Squares of differential operators for a quartic dispersion

(a) On the line, with p = −i d/dx, let H = p⁴ + 3x⁴ + (1/2)x². Enclose E₀, the infimum of ⟨H⟩.
(b) As in (a), with H = p⁴ + 3x⁴ + x².
(c) As in (a), with H = p⁴ + 3x⁴ + 2x².

Bounds are rounded outwards (lower ones down, upper ones up). Gaps and percentages come from the rounded numbers as printed.

(a) H is real, so take ψ real. Products are reduced by parts: ∫fψψ′ = −½∫f′ψ², ∫fψ′ψ″ = −½∫f′ψ′² and ∫fψψ″ = ∫(½f″ψ² − fψ′²).

The squares
  ‖ψ″ + (4/5)ψ‖² = ⟨p⁴ − (8/5)p² + 16/25⟩
  3‖x²ψ − (1/3)ψ‖² = ⟨3x⁴ − 2x² + 1/3⟩
  (8/5)‖ψ′ + (5/4)xψ‖² = ⟨(8/5)p² + (5/2)x² − 2⟩
add up to ⟨H − 77/75⟩, so E₀ ≥ 77/75 > 1.026.

Mixing xψ′ into the squares does better:
  ‖ψ″ + (69/40)x²ψ + (37/20)xψ′ + (39/40)ψ‖² = ⟨p⁴ − (11/400)px²p − (19/5)p² + (4761/1600)x⁴ − (621/100)x² + 831/320⟩
  (39/1600)‖x²ψ + (14/39)xψ′ − (17/13)ψ‖² = ⟨(49/15600)px²p + (39/1600)x⁴ − (9/100)x² + 17/320⟩
  (19/780)‖xψ′ + (6/19)ψ‖² = ⟨(19/780)px²p − 1/190⟩
  (19/5)‖ψ′ + (203/152)xψ‖² = ⟨(19/5)p² + (41209/6080)x² − 203/40⟩
  (27/1216)‖xψ‖² = ⟨(27/1216)x²⟩
These add up to ⟨H − 1847/760⟩, so E₀ ≥ 1847/760 > 2.430.

The state e^(−3x²/4) has ⟨p⁴⟩ = 27/16, ⟨x⁴⟩ = 1/3 and ⟨x²⟩ = 1/3, so E₀ ≤ 27/16 + 1 + 1/6 = 137/48 < 2.855.

The state (1 + x²/2)e^(−x²) has ⟨p⁴⟩ = 105/83, ⟨x⁴⟩ = 537/1328 and ⟨x²⟩ = 127/332, so E₀ ≤ 105/83 + 1611/1328 + 127/664 = 3545/1328 < 2.670.

So 2.430 ≤ E₀ ≤ 2.670, a gap of 9.2% of the height above the least value of H's Weyl symbol (2.61). Numerically (uncertified) E₀ ≈ 2.6099. On the same scale the lower bounds 1.026 and 2.430 miss it by 61% and 6.9%, and the upper bounds 2.855 and 2.670 by 9.4% and 2.3%.

(b) The squares
  ‖ψ″ + (2/3)ψ‖² = ⟨p⁴ − (4/3)p² + 4/9⟩
  3‖x²ψ − (1/3)ψ‖² = ⟨3x⁴ − 2x² + 1/3⟩
  (4/3)‖ψ′ + (3/2)xψ‖² = ⟨(4/3)p² + 3x² − 2⟩
add up to ⟨H − 11/9⟩, so E₀ ≥ 11/9 > 1.222.

Mixing xψ′ into the squares does better:
  ‖ψ″ + (43/25)x²ψ + (46/25)xψ′ + ψ‖² = ⟨p⁴ − (34/625)px²p − (96/25)p² + (1849/625)x⁴ − (3784/625)x² + 13/5⟩
  (26/625)‖x²ψ + (11/13)xψ′‖² = ⟨(242/8125)px²p + (26/625)x⁴ − (66/625)x²⟩
  (8/325)‖xψ′‖² = ⟨(8/325)px²p⟩
  (96/25)‖ψ′ + (131/96)xψ‖² = ⟨(96/25)p² + (17161/2400)x² − 131/25⟩
  (23/2400)‖xψ‖² = ⟨(23/2400)x²⟩
These add up to ⟨H − 66/25⟩, so E₀ ≥ 66/25 = 2.64.

The state e^(−3x²/4) has ⟨p⁴⟩ = 27/16, ⟨x⁴⟩ = 1/3 and ⟨x²⟩ = 1/3, so E₀ ≤ 27/16 + 1 + 1/3 = 145/48 < 3.021.

The state (1 + x²/2)e^(−x²) has ⟨p⁴⟩ = 105/83, ⟨x⁴⟩ = 537/1328 and ⟨x²⟩ = 127/332, so E₀ ≤ 105/83 + 1611/1328 + 127/332 = 3799/1328 < 2.861.

So 2.640 ≤ E₀ ≤ 2.861, a gap of 7.9% of the height above the least value of H's Weyl symbol (2.80). Numerically (uncertified) E₀ ≈ 2.7969. On the same scale the lower bounds 1.222 and 2.640 miss it by 56% and 5.6%, and the upper bounds 3.021 and 2.861 by 8.0% and 2.3%.

(c) The squares
  ‖ψ″ + (3/4)ψ‖² = ⟨p⁴ − (3/2)p² + 9/16⟩
  3‖x²ψ − (1/4)ψ‖² = ⟨3x⁴ − (3/2)x² + 3/16⟩
  (3/2)‖ψ′ + (3/2)xψ‖² = ⟨(3/2)p² + (27/8)x² − 9/4⟩
  (1/8)‖xψ‖² = ⟨(1/8)x²⟩
add up to ⟨H − 3/2⟩, so E₀ ≥ 3/2 = 1.5.

Mixing xψ′ into the squares does better:
  ‖ψ″ + (43/25)x²ψ + (46/25)xψ′ + (26/25)ψ‖² = ⟨p⁴ − (34/625)px²p − (98/25)p² + (1849/625)x⁴ − (3698/625)x² + 326/125⟩
  (26/625)‖x²ψ + (11/13)xψ′ + (7/26)ψ‖² = ⟨(242/8125)px²p + (26/625)x⁴ − (52/625)x² − 21/3250⟩
  (8/325)‖xψ′ − (1/8)ψ‖² = ⟨(8/325)px²p + 9/2600⟩
  (98/25)‖ψ′ + (10/7)xψ‖² = ⟨(98/25)p² + 8x² − 28/5⟩
These add up to ⟨H − 599/200⟩, so E₀ ≥ 599/200 = 2.995.

The state e^(−3x²/4) has ⟨p⁴⟩ = 27/16, ⟨x⁴⟩ = 1/3 and ⟨x²⟩ = 1/3, so E₀ ≤ 27/16 + 1 + 2/3 = 161/48 < 3.355.

The state (1 + x²/2)e^(−x²) has ⟨p⁴⟩ = 105/83, ⟨x⁴⟩ = 537/1328 and ⟨x²⟩ = 127/332, so E₀ ≤ 105/83 + 1611/1328 + 127/166 = 4307/1328 < 3.244.

So 2.995 ≤ E₀ ≤ 3.244, a gap of 7.9% of the height above the least value of H's Weyl symbol (3.16). Numerically (uncertified) E₀ ≈ 3.1603. On the same scale the lower bounds 1.500 and 2.995 miss it by 53% and 5.2%, and the upper bounds 3.355 and 3.244 by 6.2% and 2.6%.